Ground-state energy of soft matter in 6 dimensions with the dome-shaped repulsion max(0, 1 − (r/1.5)²)²

Identical classical particles lie in 6 dimensions at mean density 1, with the pair energy v(r) = max(0, 1 − (r/1.5)²)². They may coincide. Bound e₀, the infimum of the energy per particle e over all periodic configurations, with any cell and any number of particles in it.

Bounds are rounded outwards (lower ones down, upper ones up) after allowing for numerical error, which can move even a round value. Unless stated otherwise, gaps come from the printed bounds.

Poisson summation gives, for any smooth and rapidly falling radial h,
e = [ĥ(0) − h(0)]/2 + ½ Σ n (v − h)(r) + ½ Σ m ĥ(k),
where n is the mean number of partners at distance r, m ≥ 0 is the Bragg intensity at |k| > 0 (1 for each reciprocal vector of a lattice), and transforms use exp(−2πik·x). The first term is Cohn and Kumar's bound if h ≤ v and ĥ ≥ 0. Numerically v̂(0) = 5.886, and v̂ dips to −0.053 at k = 1.06, so h = v isn't allowed. The E₆* crystal has its first Bragg shell at 1.290, and putting that at the dip would take (1.290/1.06)⁶ = 3.2 particles per site.

The best trial crystal from a wider scan, and four of its rivals, with each pair on a site costing v(0) = 1. Both v and e use the unrounded r, and e covers all shells, with the tail bounded.
crystal | per site | first three r (n) on other sites | v(r) | e, at most
E₆ | 2 | 1.449 (144), 2.049 (540), 2.509 (1440) | 0.00455, 0, 0 | 0.828
D₆ | 3 | 1.513 (180), 2.14 (756), 2.621 (1632) | 0, 0, 0 | 1.001
E₆ | 3 | 1.55 (216), 2.192 (810), 2.684 (2160) | 0, 0, 0 | 1.001
E₆* | 3 | 1.52 (162), 1.861 (216), 2.403 (1296) | 0, 0, 0 | 1.001
E₆* | 2 | 1.42 (108), 1.74 (144), 2.246 (864) | 0.0107, 0, 0 | 1.077
Thick alternating slabs of two crystals do better: E₆ with 3 per site (volume 0.79 per particle, e ≤ 1.019) and E₆ with 2 per site (volume 1.12 per particle, e ≤ 0.572). The lever rule gives them 4/11 and 7/11 of the particles, so e₀ ≤ 0.735.

A certificate of degree 3. With x = 0.8πr² and y = πk²/0.8, the transform takes x, x², x³ times e⁻ˣ to 3 − y, 12 − 8y + y², 60 − 60y + 15y² − y³ times 0.8^(−3) e⁻ʸ. So
h = (0.997 + 0.0655x + 0.14x² − 0.0328x³) e⁻ˣ has
ĥ = 0.8^(−3) (0.9055 + 0.7825y − 0.352y² + 0.0328y³) e⁻ʸ.
Interval arithmetic proves h ≤ v and ĥ ≥ 0. It's nearly tight at r = 0 (v = 1.000, h = 0.9970), r = 1.49 (v = 0.0001766, h = 8.785×10⁻⁵) and k = 1.24 (ĥ = 8.2×10⁻⁵). With ĥ(0) = 1.7686 it gives e₀ ≥ 0.38.

Higher degrees, verified in the same way, with the best of five widths. Gaps are relative to the upper bound. The shells (uncertified) are the first with a weight over 0.001 in the relaxed optimum, the cheapest n, m ≥ 0 that obey Poisson's formula to that degree. No configuration need have them.
degree | x/πr² | r (n) | k (m) | lower bound | gap | seconds (for that width)
3 | 0.8 | 0 (0.75), 1.489 (198) | 1.235 (113) | 0.398 | 46% | 0.03
7 | 0.8 | 0 (1.03), 1.487 (181), 2.252 (1365) | 1.174 (89), 1.778 (672) | 0.543 | 26% | 0.05
15 | 0.8 | 0 (1.08), 1.486 (178), 2.198 (998) | 1.164 (85.5), 1.722 (480) | 0.569 | 23% | 0.08
27 | 0.8 | 0 (1.08), 1.486 (178), 2.195 (973) | 1.164 (85.3), 1.719 (467) | 0.571 | 22% | 0.1
41 | 1.5 | 0 (1.08), 1.486 (178), 2.195 (973) | 1.164 (85.3), 1.719 (467) | 0.571 | 22% | 0.2
So 0.571 ≤ e₀ ≤ 0.735.

The gap, from unrounded values, shell by shell in the best trial state (within a slab, m is multiplied by its density):
crystal, per site | shell | n or m | share of gap
E₆, 3 | r = 0 | 2 | under 0.1%
E₆, 3 | r = 1.49 | 216 | 0.6%
E₆, 3 | k = 1.096 | 68.4 | 13.9%
E₆, 3 | k = 1.342 | 91.1 | 17.2%
E₆, 2 | r = 0 | 1 | under 0.1%
E₆, 2 | r = 1.476 | 144 | 4.1%
E₆, 2 | k = 1.106 | 48.2 | 11.5%
E₆, 2 | k = 1.355 | 64.3 | 21.2%
The density difference between the slabs, which is intensity near k = 0, supplies 18.7%. Farther shells supply 12.8%.

The last h also proves e₀ ≥ 1.071ρ − 0.5 at every density ρ. If no two particles are closer than r₀, h ≤ v is only needed beyond it, and degree 41 gives e ≥ 0.598 for r₀ = 0.2, e ≥ 0.635 for r₀ = 0.3 and e ≥ 0.769 for r₀ = 0.5. So no configuration that keeps all particles 0.5 apart can reach e₀.